Bounding H² instead of H: six Pauli strings on four qubits

Each site has a spin ½ with Pauli matrices X, Y, Z, and a string is a product of these. Enclose the lowest eigenvalue E₀ of
  (a) H = 2Z₃ + X₁X₄ + 2X₂Z₃ + Z₂Z₄ + Y₂Z₄ − 2Z₁X₂Z₄
  (b) H = −4Z₃ − 2X₁X₄ + X₂Z₃ + 2Z₂Z₄ + Y₂Z₄ + 4Z₁X₂Z₄
  (c) H = 2Z₃ − 3X₁X₄ − X₂Z₃ + 4Z₂Z₄ + Y₂Z₄ − 3Z₁X₂Z₄

Bounds are rounded outwards (lower ones down, upper ones up). Percentages come from the rounded numbers as printed.

(a) A sum Σ aP of mutually anticommuting strings squares to Σ a², so it is at least −√(Σ a²). Splitting the terms into such groups,
  −2Z₁X₂Z₄ + Z₂Z₄ + Y₂Z₄ ≥ −√(4 + 1 + 1) = −√6
  2Z₃ + 2X₂Z₃ + X₁X₄ ≥ −5 (term by term)
and E₀ ≥ −5 − √6 ≥ −7.4495.

In H², only commuting pairs leave cross terms:
  2(2Z₃)(X₁X₄) = 4X₁Z₃X₄
  2(2Z₃)(2X₂Z₃) = 8X₂
  2(2Z₃)(Z₂Z₄) = 4Z₂Z₃Z₄
  2(2Z₃)(Y₂Z₄) = 4Y₂Z₃Z₄
  2(2Z₃)(−2Z₁X₂Z₄) = −8Z₁X₂Z₃Z₄
  2(X₁X₄)(2X₂Z₃) = 4X₁X₂Z₃X₄
  2(X₁X₄)(−2Z₁X₂Z₄) = 4Y₁X₂Y₄
  2(2X₂Z₃)(−2Z₁X₂Z₄) = −8Z₁Z₃Z₄
So H² = 15 + 4X₁Z₃X₄ + 8X₂ + 4Z₂Z₃Z₄ + 4Y₂Z₃Z₄ − 8Z₁X₂Z₃Z₄ + 4X₁X₂Z₃X₄ + 4Y₁X₂Y₄ − 8Z₁Z₃Z₄.

Grouping again,
  −8Z₁X₂Z₃Z₄ + 4Z₂Z₃Z₄ + 4Y₂Z₃Z₄ ≤ √(64 + 16 + 16) = 4√6
  8X₂ + 4X₁Z₃X₄ + 4X₁X₂Z₃X₄ − 8Z₁Z₃Z₄ + 4Y₁X₂Y₄ ≤ 28 (term by term)
Thus H² ≤ 43 + 4√6 and E₀ ≥ −7.2663.

For an upper bound, take these blocks side by side (unnormalized, with Z = 1 on ↑):
  (4 + i)|↑↑↑⟩ + 5|↑↓↑⟩ − 5|↓↑↓⟩ + (−4 − i)|↓↓↓⟩ on sites 1, 2 and 4, with ⟨X₂⟩ = ⟨Z₁X₂Z₄⟩ = 20/21, ⟨X₁X₄⟩ = −20/21, ⟨Y₂Z₄⟩ = −5/21, ⟨Z₂Z₄⟩ = −4/21
  |↓⟩ on site 3, with ⟨Z₃⟩ = −1
A term's mean is the product of its parts' means in the blocks. This gives ⟨H⟩ = 2·(−1) − 20/21 + 2·(20/21)·(−1) − 4/21 − 5/21 − 2·(20/21) = −151/21 ≤ −7.1904.

Hence −7.2663 ≤ E₀ ≤ −7.1904, a gap of 1.1% of the trial energy's depth below the spectrum's mean (at 0). Numerically (uncertified) E₀ ≈ −7.1962, so the lower bound has 92% of the slack.

(b) Grouping the terms,
  4Z₁X₂Z₄ + 2Z₂Z₄ + Y₂Z₄ ≥ −√(16 + 4 + 1) = −√21
  −4Z₃ + X₂Z₃ − 2X₁X₄ ≥ −7 (term by term)
and E₀ ≥ −7 − √21 ≥ −11.5826.

The cross terms are
  2(−4Z₃)(−2X₁X₄) = 16X₁Z₃X₄
  2(−4Z₃)(X₂Z₃) = −8X₂
  2(−4Z₃)(2Z₂Z₄) = −16Z₂Z₃Z₄
  2(−4Z₃)(Y₂Z₄) = −8Y₂Z₃Z₄
  2(−4Z₃)(4Z₁X₂Z₄) = −32Z₁X₂Z₃Z₄
  2(−2X₁X₄)(X₂Z₃) = −4X₁X₂Z₃X₄
  2(−2X₁X₄)(4Z₁X₂Z₄) = 16Y₁X₂Y₄
  2(X₂Z₃)(4Z₁X₂Z₄) = 8Z₁Z₃Z₄
So H² = 42 + 16X₁Z₃X₄ − 8X₂ − 16Z₂Z₃Z₄ − 8Y₂Z₃Z₄ − 32Z₁X₂Z₃Z₄ − 4X₁X₂Z₃X₄ + 16Y₁X₂Y₄ + 8Z₁Z₃Z₄.

Grouping again,
  −32Z₁X₂Z₃Z₄ − 16Z₂Z₃Z₄ − 8Y₂Z₃Z₄ ≤ √(1024 + 256 + 64) = 8√21
  −8X₂ + 16X₁Z₃X₄ − 4X₁X₂Z₃X₄ + 8Z₁Z₃Z₄ + 16Y₁X₂Y₄ ≤ 52 (term by term)
Thus H² ≤ 94 + 8√21 and E₀ ≥ −11.4307.

For an upper bound, take these blocks side by side:
  3|↑↑↑⟩ − 4|↑↓↑⟩ + 4|↓↑↓⟩ − 3|↓↓↓⟩ on sites 1, 2 and 4, with ⟨X₂⟩ = ⟨Z₁X₂Z₄⟩ = −24/25, ⟨X₁X₄⟩ = 24/25, ⟨Y₂Z₄⟩ = 0, ⟨Z₂Z₄⟩ = −7/25
  |↑⟩ on site 3, with ⟨Z₃⟩ = 1
This gives ⟨H⟩ = −4 − 2·(24/25) − 24/25 + 2·(−7/25) + 4·(−24/25) = −11.28.

Hence −11.4307 ≤ E₀ ≤ −11.28, a gap of 1.3% of the trial energy's depth below the spectrum's mean (at 0). Numerically E₀ ≈ −11.3485, so the lower bound has 55% of the slack.

(c) Grouping the terms,
  −3Z₁X₂Z₄ + 4Z₂Z₄ + Y₂Z₄ ≥ −√(9 + 16 + 1) = −√26
  2Z₃ − X₂Z₃ − 3X₁X₄ ≥ −6 (term by term)
and E₀ ≥ −6 − √26 ≥ −11.0991.

The cross terms are
  2(2Z₃)(−3X₁X₄) = −12X₁Z₃X₄
  2(2Z₃)(−X₂Z₃) = −4X₂
  2(2Z₃)(4Z₂Z₄) = 16Z₂Z₃Z₄
  2(2Z₃)(Y₂Z₄) = 4Y₂Z₃Z₄
  2(2Z₃)(−3Z₁X₂Z₄) = −12Z₁X₂Z₃Z₄
  2(−3X₁X₄)(−X₂Z₃) = 6X₁X₂Z₃X₄
  2(−3X₁X₄)(−3Z₁X₂Z₄) = −18Y₁X₂Y₄
  2(−X₂Z₃)(−3Z₁X₂Z₄) = 6Z₁Z₃Z₄
So H² = 40 − 12X₁Z₃X₄ − 4X₂ + 16Z₂Z₃Z₄ + 4Y₂Z₃Z₄ − 12Z₁X₂Z₃Z₄ + 6X₁X₂Z₃X₄ − 18Y₁X₂Y₄ + 6Z₁Z₃Z₄.

Grouping again,
  −12Z₁X₂Z₃Z₄ + 16Z₂Z₃Z₄ + 4Y₂Z₃Z₄ ≤ √(144 + 256 + 16) = 4√26
  −4X₂ − 12X₁Z₃X₄ + 6X₁X₂Z₃X₄ + 6Z₁Z₃Z₄ − 18Y₁X₂Y₄ ≤ 46 (term by term)
Thus H² ≤ 86 + 4√26 and E₀ ≥ −10.3149.

For an upper bound, take these blocks side by side:
  5|↑↑↓⟩ − 3|↑↓↓⟩ + 3|↓↑↑⟩ − 5|↓↓↑⟩ on sites 1, 2 and 4, with ⟨X₂⟩ = −15/17, ⟨X₁X₄⟩ = ⟨Z₁X₂Z₄⟩ = 15/17, ⟨Y₂Z₄⟩ = 0, ⟨Z₂Z₄⟩ = −8/17
  |↓⟩ on site 3, with ⟨Z₃⟩ = −1
This gives ⟨H⟩ = 2·(−1) − 3·(15/17) − (−15/17)·(−1) + 4·(−8/17) − 3·(15/17) = −171/17 ≤ −10.0588.

Hence −10.3149 ≤ E₀ ≤ −10.0588, a gap of 2.5% of the trial energy's depth below the spectrum's mean (at 0). Numerically E₀ ≈ −10.1240, so the lower bound has 75% of the slack.